Six spin-polarized electrons on Haldane's sphere at 2l = 16 with Coulomb repulsion

N = 6 spin-polarized electrons share the 17 orbitals of one Landau level on a sphere, a finite shell with l = 8. That is one flux quantum above the value 2l = 3 N − 3 of Laughlin's ν = 1/3 state. With n_m the number of pairs of angular momentum 2l − m (m odd), and Haldane's pseudopotentials V_m as coefficients,
H = 0.4759 n₁ + 0.3071 n₃ + 0.2503 n₅ + 0.221 n₇ + 0.2036 n₉ + 0.1927 n₁₁ + 0.1862 n₁₃ + 0.1828 n₁₅.
These are the rounded values for 1/r (in units of e²/εℓ) in the n = 0 Landau level, with r the chord in magnetic lengths ℓ and radius √8. There is no neutralizing background. Bound the ground-state energy E.

Bounds are rounded outwards (lower ones down, upper ones up), and the certificate's constant down. Gaps come from the printed numbers.

The 8 numbers n_m ≥ 0 sum to 15. Spread evenly over the pair states they give 4.415, the mean energy of all 12,376 states. The occupations 10000011110000001 of the L_z orbitals give E ≤ 3.970. An unrestricted determinant (80 ms) gives E ≤ 3.883. The best vector in 480 occupation states (20 ms) gives E ≤ 3.762. Gaps to the best upper bound are given as shares of the 0.653 gained below that mean.

Minimizing ⟨H⟩ over mean n_m, under conditions that every state obeys, bounds E from below. The rank-k density multipole has the square G_k = 6 + 2 Σ R_k(m) n_m ≥ 0, where the 6j symbol in R_k(m) = 17(−1)^m{8 8 16−m; 8 8 k} makes it a polynomial in x = (16 − m)(17 − m)/144 − 1: R₁ = x, R₂ = (144 x² + x − 48)/95.
With G₁ alone, the minimum 3.578 has n₅ = 9 and n₇ = 6, where R₁ ≈ −0.083, −0.375 and G₁ = 0. Dually, with rounded multipliers, every V_m ≥ 0.2586 + 0.1005 R₁, and Σ R_k n_m ≥ −3, so E ≥ 15·0.2586 − 3·0.1005 ≥ 3.577.
With G₁ and G₂ alone, the minimum 3.699 has n₃ = 2.456, n₅ ≈ 9.66 and n₁₅ ≈ 2.88, where R₂ ≈ −0.397, −0.496, 0.958 and G₁ = G₂ = 0. Dually, again with rounded multipliers, every V_m ≥ 0.2860 + 0.1503 R₁ + 0.0469 R₂, so E ≥ 15·0.2860 − 3·0.1972 ≥ 3.698.
Each row gives the bound, and the multipole that its minimum violates most, both from unrounded n_m.
conditions | E ≥ | gap | worst multipole | time
G_k, k ≤ 1 | 3.578 | 28% | G₂ = −6.5 | <1 ms
G_k, k ≤ 2 | 3.699 | 9.6% | G₁₁ = −1.6 | <1 ms
G_k, k ≤ 3 | 3.699 | 9.6% | G₁₁ = −1.6 | <1 ms
G_k, k ≤ 4 | 3.699 | 9.6% | G₁₁ = −1.6 | <1 ms
G_k, k ≤ 5 | 3.699 | 9.6% | G₁₁ = −1.6 | <1 ms
G_k, k ≤ 6 | 3.699 | 9.6% | G₁₁ = −1.6 | <1 ms
G_k, k ≤ 8 | 3.699 | 9.6% | G₁₁ = −1.6 | 1 ms
G_k, k ≤ 10 | 3.699 | 9.6% | G₁₁ = −1.6 | 2 ms
G_k, k ≤ 12 | 3.706 | 8.6% | all ≥ 0 | 2 ms
Onsager's choice, subtracting the potential's own multipole expansion, gives 2.459 (gap 200%).

A rounded certificate for the full linear program subtracts
0.0723 G₁ + 0.0207 G₂ + 0.0002 G₁₀ + 0.0049 G₁₁
from H, leaving the constant −0.58860 and pair energies ≥ 0.28632. So E ≥ 15·0.28632 − 0.58860 ≥ 3.706. The best trial state's excess of 0.056 over that sits, by unrounded values, in G₂ (30%), G₁₁ (27%), G₁ (22%), n₉ (8%), n₁₁ (8%) and n₁ (3%), with the other 2% in smaller terms.

For cubic O, O†O + OO† has no three-body part, so it constrains the n_m too. Its positivity for O = a†a†a† (T1: 19 blocks up to 3×3, 30 ms) leaves the bound as it is. Adding O = a†a†a (T2: 23 blocks up to 8×8, 80 ms) gives 3.734 (gap 4.3%). In all, 3.734 ≤ E ≤ 3.762, with the lower bound from the run with T2, whose own certificate isn't printed.

The mean n_m at each optimum, and the structure factor from all the unrounded n_m (uncertified):
m | x | spread evenly | linear program | + T1, T2 | best trial
1 | 0.67 | 3.42 | 0 | 0.00 | 0.02
3 | 0.26 | 2.98 | 2.93 | 4.48 | 5.22
5 | −0.08 | 2.54 | 8.51 | 4.85 | 3.59
7 | −0.38 | 2.10 | 0.50 | 2.01 | 1.98
9 | −0.61 | 1.65 | 0 | 0.84 | 1.47
11 | −0.79 | 1.21 | 0 | 0.95 | 1.24
13 | −0.92 | 0.77 | 2.05 | 1.14 | 0.98
15 | −0.99 | 0.33 | 1.01 | 0.73 | 0.50
G_k/6 for k = 1, …, 12, linear program: 0, 0, 0.34, 2.64, 0.73, 0.41, 1.05, 1.37, 1.10, 0, 0, 0.36.
+ T1, T2: 0.00, 0.08, 0.57, 1.83, 1.14, 0.96, 0.91, 0.83, 0.62, 0.45, 0.38, 0.45.
Best trial: 0.03, 0.14, 0.60, 1.50, 1.41, 1.11, 0.82, 0.64, 0.51, 0.46, 0.50, 0.58.

Adding ⟨H⟩ ≤ 3.762 and extremizing each quantity proves that every ground state has ⟨n₁⟩ ≤ 0.32, 3.56 ≤ ⟨n₃⟩ ≤ 6.12, 4.52 ≤ ⟨G₄⟩ ≤ 13.50 and G₁ ≤ 0.380. As L(L + 1) = 72 G₁, its angular momentum is L ≤ 4, out of a possible 33.